XY network of six spins with a staggered mode

With Pauli matrices X, Y, Z, and no cut-off on the quanta, whose energy is the unit,
H = h + a†a + gV(a + a†), g = 0.4,
h = 0.5(Z₁ + Z₂ + Z₃ + Z₄ + Z₅ + Z₆) − 0.5(X₁X₂ + Y₁Y₂ + X₂X₃ + Y₂Y₃ + X₂X₄ + Y₂Y₄ + X₂X₅ + Y₂Y₅ + X₂X₆ + Y₂Y₆ + X₃X₄ + Y₃Y₄ + X₃X₅ + Y₃Y₅ + X₄X₅ + Y₄Y₅),
V = Z₁ − Z₂ + Z₃ + Z₄ + Z₅ + Z₆.
Enclose the lowest energy E.

Bounds are rounded outwards (lower ones down, upper ones up). Gaps come from the printed numbers.

h has the lowest level −5.601. With |A|² = A†A, dropping |a + gV|² leaves h − 0.16V² ≥ −8.805, where
V² = 6 − 2(Z₁Z₂ − Z₁Z₃ − Z₁Z₄ − Z₁Z₅ − Z₁Z₆ + Z₂Z₃ + Z₂Z₄ + Z₂Z₅ + Z₂Z₆ − Z₃Z₄ − Z₃Z₅ − Z₃Z₆ − Z₄Z₅ − Z₄Z₆ − Z₅Z₆).
The bound ignores the commutators
C = [h, V] = −2i(X₁Y₂ − Y₁X₂ − X₂Y₃ + Y₂X₃ − X₂Y₄ + Y₂X₄ − X₂Y₅ + Y₂X₅ − X₂Y₆ + Y₂X₆),
D = [V, C] = 8(X₁X₂ + Y₁Y₂ + X₂X₃ + Y₂Y₃ + X₂X₄ + Y₂Y₄ + X₂X₅ + Y₂Y₅ + X₂X₆ + Y₂Y₆),
C†C = 40 − 8(Z₁Z₂ − X₁X₃ − Y₁Y₃ − X₁X₄ − Y₁Y₄ − X₁X₅ − Y₁Y₅ − X₁X₆ − Y₁Y₆ + Z₂Z₃ + Z₂Z₄ + Z₂Z₅ + Z₂Z₆ − X₃X₄ − Y₃Y₄ − X₃X₅ − Y₃Y₅ − X₃X₆ − Y₃Y₆ − X₄X₅ − Y₄Y₅ − X₄X₆ − Y₄Y₆ − X₅X₆ − Y₅Y₆).

Eigenstates have ⟨[H, Va]⟩ = ⟨(C − V)a − gV²⟩ = 0. Adding cg times this and its adjoint turns the square into |a + g(1 − c)V − gcC|², and leaves h − g²[(1 + c²)V² − c(1 − c)D + c²C†C]. Its lowest level, a lower bound on E for any c, is at least −8.696 at c = 0.03, −8.648 at 0.05, −8.611 at 0.1, −8.697 at 0.15 and −8.904 at 0.2 (near the best of eleven values tried, 20 ms in all). For c = 0.1 the operator is
h − 0.1616V² + 0.0144D − 0.0016C†C = −1.0336 + 0.5(Z₁ + Z₂ + Z₃ + Z₄ + Z₅ + Z₆) − 0.3848(X₁X₂ + Y₁Y₂ + X₂X₃ + Y₂Y₃ + X₂X₄ + Y₂Y₄ + X₂X₅ + Y₂Y₅ + X₂X₆ + Y₂Y₆) + 0.336(Z₁Z₂ + Z₂Z₃ + Z₂Z₄ + Z₂Z₅ + Z₂Z₆) − 0.0128(X₁X₃ + Y₁Y₃ + X₁X₄ + Y₁Y₄ + X₁X₅ + Y₁Y₅ + X₁X₆ + Y₁Y₆ + X₃X₆ + Y₃Y₆ + X₄X₆ + Y₄Y₆ + X₅X₆ + Y₅Y₆) − 0.3232(Z₁Z₃ + Z₁Z₄ + Z₁Z₅ + Z₁Z₆ + Z₃Z₄ + Z₃Z₅ + Z₃Z₆ + Z₄Z₅ + Z₄Z₆ + Z₅Z₆) − 0.5128(X₃X₄ + Y₃Y₄ + X₃X₅ + Y₃Y₅ + X₄X₅ + Y₄Y₅).

The adiabatic bound works with the coordinate q = (a + a†)/2 instead. The zero-point energy of an oscillator of frequency κ gives a†a ≥ (1 − κ²)q² − (1 − κ)/2, and what is left can be minimized at each q. The lowest level of h + 0.8qV is concave in q, so it lies above its chords, and its slope is at most 4.8 in size. At q = −2.8, −2.4, …, 2.8 it is at least −12.046, −10.229, −8.448, −7.163, −6.11, −5.154, −5.057, −5.602, −6.3, −7.598, −9.093, −10.725, −12.448, −14.229, −16.046. With κ = 0.05 the worst piece is −3.543 − 4.4525q + 0.9975q² − 0.475, at q ≈ 2.232, so E ≥ −8.987. A finer and wider grid gives −8.981 at κ = 0.05, and a coherent state at q = 2.2 gives E ≤ −8.492.

Ritz gives −6.183 with 1 quantum, −6.843 with 2, −7.682 with 4, −8.377 with 8 and −8.52661 with 16. From below, E ≥ x if every 64×64 pivot Fₙ = h + n − x − (n + 1)g²VFₙ₊₁⁻¹V is positive, where a completed square shows Fₙ ≥ n/2 for large n. With that and Ritz at 39 quanta, E is in [−8.5268555, −8.5268554] (0.2 s). Relative to the shift from h's level (≈ 2.93) the gaps are 9.5% (square), 2.9% (commutator) and 15% (adiabatic).

uncertified means | h | V² | D | C†C
lowest level at c = 0 | −3.99 | 30.11 | 27.28 | 79.52
at c = 0.1 | −3.70 | 31.71 | 23.96 | 79.63
Ritz state, with ⟨a†a⟩ ≈ 4.9 | −3.58 | 32.18 | 22.39 | 79.77

As g varies, with the lower bounds on the left:
g | square | commutator (c) | adiabatic (κ) | E | coherent state
0.1 | −5.680 | −5.654 (0.15) | −5.816 (0.8) | [−5.647, −5.646] | −5.639
0.2 | −5.932 | −5.828 (0.15) | −6.099 (0.5) | [−5.799, −5.798] | −5.772
0.3 | −6.876 | −6.701 (0.1) | −7.025 (0.1) | [−6.614, −6.613] | −6.552
0.4 | −8.805 | −8.611 (0.1) | −8.981 (0.05) | [−8.527, −8.526] | −8.492
0.6 | −15.428 | −15.316 (0.05) | −15.769 (0) | [−15.275, −15.274] | −15.265
0.8 | −25.297 | −25.234 (0.03) | −25.709 (0) | [−25.211, −25.210] | −25.207